Slowest relaxation of collisions that conserve two charges

N particles react by
A + C ⇌ 2B, k = 6 forward, 2 back
A + E ⇌ B + D, k = 6 forward, 2 back
A + F ⇌ B + E, k = 18 forward, 4 back
A + F ⇌ C + D, k = 9 forward, 2 back
B + E ⇌ C + D, k = 1 forward, 1 back
B + F ⇌ C + E, k = 6 forward, 4 back
D + F ⇌ 2E, k = 3 forward, 2 back
at rates k·nn′/N, or k·n(n − 1)/N for like reactants. Bound the master equation's least nonzero decay rate Δ, over all compositions, as N → ∞.

All bounds are rounded outwards (lower ones down, upper ones up).

Write dp/dt = −Hp/N. Detailed balance holds at A:B:C:D:E:F = 1:3:3:3:3:2, so H is similar to a sum of positive terms hᵢⱼ, one for each pair of particles. It conserves n(B) + 2n(C) − 2n(D) − n(E) and n(B) + 2n(C) − n(D) + n(F). Two particles: H = [[6,−4], [−6,4]] on AC,BB; H = [[6,−2], [−6,2]] on AE,BD; H = [[27,−4,−2], [−18,5,−1], [−9,−1,3]] on AF,BE,CD; H = [[6,−4], [−6,4]] on BF,CE; H = [[3,−4], [−3,4]] on DF,EE; and H = 0 on any other pair. So a pair term has norm at most 30.394.

Upper bounds. The fractions obey a′ = −6ac − 6ae − 27af + 2b² + 2bd + 4be + 2cd, b′ = 12ac + 6ae + 18af − 4b² − 2bd − 5be − 6bf + cd + 4ce, c′ = −6ac + 9af + 2b² + be + 6bf − 3cd − 4ce, d′ = 6ae + 9af − 2bd + be − 3cd − 3df + 2e², e′ = −6ae + 18af + 2bd − 5be + 6bf + cd − 4ce + 6df − 4e², f′ = −27af + 4be − 6bf + 2cd + 4ce − 3df + 2e². Near an equilibrium, linear observables are eigenfunctions up to an error of order 1/√N, so each nonzero eigenvalue x of the linearized dynamics is at least Δ. Among the species present, its matrix is minus the Jacobian. For absent species it is instead minus the rate matrix of one such particle in that background, which counts as lost when a reaction leaves two of them. A search for equilibria with low x gave these examples. By composition A:B:C:D:E:F,
0:0:0:1:0:0 has [[0,0,0,0,0,0], [0,2,0,0,0,0], [0,0,3,0,0,0], [0,0,0,0,0,0], [0,0,0,0,0,0], [0,0,0,0,0,3]], x³(x − 2)(x − 3)² = 0, so Δ ≤ 2.
0:0:0:0:0:1 has [[27,0,0,0,0,0], [0,6,0,0,0,0], [0,0,0,0,0,0], [0,0,0,3,0,0], [0,0,0,0,0,0], [0,0,0,0,0,0]], x³(x − 3)(x − 6)(x − 27) = 0, so Δ ≤ 3.
1:0:0:18:0:0 has [[0,0,0,0,0,0], [0,36,0,0,−6,0], [0,0,60,0,0,−9], [0,0,0,0,0,0], [0,−36,0,0,6,0], [0,0,−36,0,0,81]]/19, x³(19x − 42)(361x² − 2679x + 4536) = 0, so Δ ≤ 42/19.
0:0:3:0:0:1 has [[45,0,0,−6,0,0], [0,6,0,0,−12,0], [0,0,0,0,0,0], [−9,0,0,12,0,0], [0,−6,0,0,12,0], [0,0,0,0,0,0]]/4, x³(2x − 9)(8x² − 114x + 243) = 0, so Δ ≤ (57 − 3√145)/8 ≤ 2.610.
1:18:108:0:0:0 has [[648,−72,6,0,0,0], [−1296,144,−12,0,0,0], [648,−72,6,0,0,0], [0,0,0,360,−24,−9], [0,0,0,−144,528,−126], [0,0,0,−216,−504,135]]/127, x³(127x − 798)(16129x² − 129921x + 241056) = 0, so Δ ≤ 2.899.
54:18:2:2187:243:18 has [[1956,−5418,−4050,−40,252,1458], [−1806,5841,−3807,34,−242,−864], [−150,−423,7857,6,−10,−594], [−1620,4131,6561,96,−1314,6075], [1134,−3267,−1215,−146,2366,−14202], [486,−864,−5346,50,−1052,8127]]/2522, so Δ ≤ 2.733.

Lower bounds. H² sums products of pair terms that coincide (≥ 0), share one particle (T) or are disjoint (R ≥ 0). If T + tR ≥ κH for n particles and some fixed t, averaging over the n-subsets of N particles gives T + tR(n − 3)/(N − 3) ≥ κH(N − 2)/(n − 2). For large N the left side is at most H², so Δ ≥ κ/(n − 2). For n = 3, κ is the least generalized eigenvalue away from the zero mode. On the worst classes of connected states on which H acts, leaving out repeated spectra:
AAC,ABB: H = [[12,−4], [−12,4]], T = [[72,−24], [−72,24]], κ = 6
AAF,ABE,ACD,BBD: H = [[54,−4,−2,0], [−36,11,−1,−4], [−18,−1,9,−4], [0,−6,−6,8]], T = [[1458,−132,−66,24], [−1188,144,48,−40], [−594,48,54,−24], [324,−60,−36,40]], 16κ³ − 569κ² + 3669κ − 6444 = 0, κ = 3.211
ABF,ACE,BBE,BCD: H = [[33,−4,−8,−2], [−6,16,−4,−2], [−18,−6,14,−1], [−9,−6,−2,5]], T = [[396,−96,−104,−4], [−144,168,−28,−10], [−234,−42,130,1], [−18,−30,2,13]], 47κ³ − 1190κ² + 8519κ − 14436 = 0, κ = 2.455
ACF,BBF,BCE,CCD: H = [[33,−4,−4,−4], [−6,16,−4,0], [−18,−12,9,−2], [−9,0,−1,6]], T = [[342,−108,−22,−36], [−162,168,−36,32], [−99,−108,65,−14], [−81,48,−7,18]], 17κ³ − 370κ² + 2024κ − 1833 = 0, κ = 1.125
ADE,BDD: H = [[6,−4], [−6,4]], T = [[12,−8], [−12,8]], κ = 2
ADF,AEE,BDE,CDD: H = [[30,−4,−4,−4], [−3,16,−2,0], [−18,−12,7,−2], [−9,0,−1,6]], T = [[180,−108,−10,−24], [−81,168,−18,16], [−45,−108,33,−10], [−54,48,−5,18]], 31κ³ − 559κ² + 2521κ − 3021 = 0, κ = 1.951
AEF,BDF,BEE,CDE: H = [[33,−2,−8,−2], [−6,11,−4,−4], [−18,−3,14,−1], [−9,−6,−2,7]], T = [[396,−36,−112,−8], [−108,72,−16,−16], [−252,−12,130,−1], [−36,−24,−2,25]], 147κ³ − 3379κ² + 22732κ − 44592 = 0, κ = 3.527
AFF,BEF,CDF,CEE: H = [[54,−4,−2,0], [−36,11,−1,−8], [−18,−1,6,−4], [0,−6,−3,12]], T = [[1458,−132,−60,40], [−1188,156,51,−100], [−540,51,36,−36], [270,−75,−27,96]], 13κ³ − 487κ² + 3687κ − 5967 = 0, κ = 2.243
BCF,CCE: H = [[6,−8], [−6,8]], T = [[24,−32], [−24,32]], κ = 4
DDF,DEE: H = [[6,−4], [−6,4]], T = [[18,−12], [−18,12]], κ = 3
So Δ ≥ 1.12.
For n = 4, t = 1, κ is the least generalized eigenvalue away from the zero mode. On the worst classes of connected states on which H acts, leaving out repeated spectra:
ABCF,ACCE,BBBF,BBCE,BCCD: H = [[39,−8,−12,−8,−4], [−6,26,0,−4,−2], [−6,0,30,−4,0], [−18,−12,−18,18,−2], [−9,−6,0,−2,8]], T + R = [[882,−320,−564,−116,−44], [−240,536,144,−84,−20], [−282,96,744,−104,32], [−261,−252,−468,316,−12], [−99,−60,144,−12,44]], κ = 4.158
ACCF,BBCF,BCCE,CCCD: H = [[39,−4,−4,−6], [−12,16,−8,0], [−18,−12,13,−3], [−9,0,−1,9]], T + R = [[756,−132,−44,−108], [−396,240,−104,96], [−198,−156,162,−42], [−162,48,−14,54]], 10κ³ − 367κ² + 3649κ − 7866 = 0, κ = 2.972
ADDE,BDDD: H = [[6,−6], [−6,6]], T + R = [[24,−24], [−24,24]], κ = 4
ADDF,ADEE,BDDE,CDDD: H = [[33,−4,−4,−6], [−6,16,−4,0], [−18,−12,9,−3], [−9,0,−1,9]], T + R = [[378,−120,−20,−72], [−180,204,−44,48], [−90,−132,74,−30], [−108,48,−10,54]], 34κ³ − 935κ² + 7336κ − 16524 = 0, κ = 3.976
So Δ ≥ 1.48.

Lower bounds on Δ as n grows. Knabe's version uses only the n-particle gap ε and the pair term's norm, and the other columns are κ/(n − 2):
n | largest matrix | gap ε of H ≥ | Knabe (ε − 30.394)/(n − 2) | t = 0 | t = 1 | t = 100 | seconds
3 | 4 | 6.699 | none | 1.12 | 1.12 | 1.12 | 0.1
4 | 8 | 9.011 | none | 1.48 | 1.48 | 1.48 | 0.2
5 | 10 | 11.35 | none | 1.70 | 1.70 | 1.70 | 0.4
7 | 20 | 16 | none | 1.969 | 1.969 | 1.969 | 0.8
10 | 47 | 23.08 | none | 2 | 2 | 2 | 3

So Δ = 2 exactly. A worst state (uncertified) at n = 10, t = 100 has mean composition 3:7:≈0:87:3:≈0%, against 0:0:0:100:0:0% for the best equilibrium above.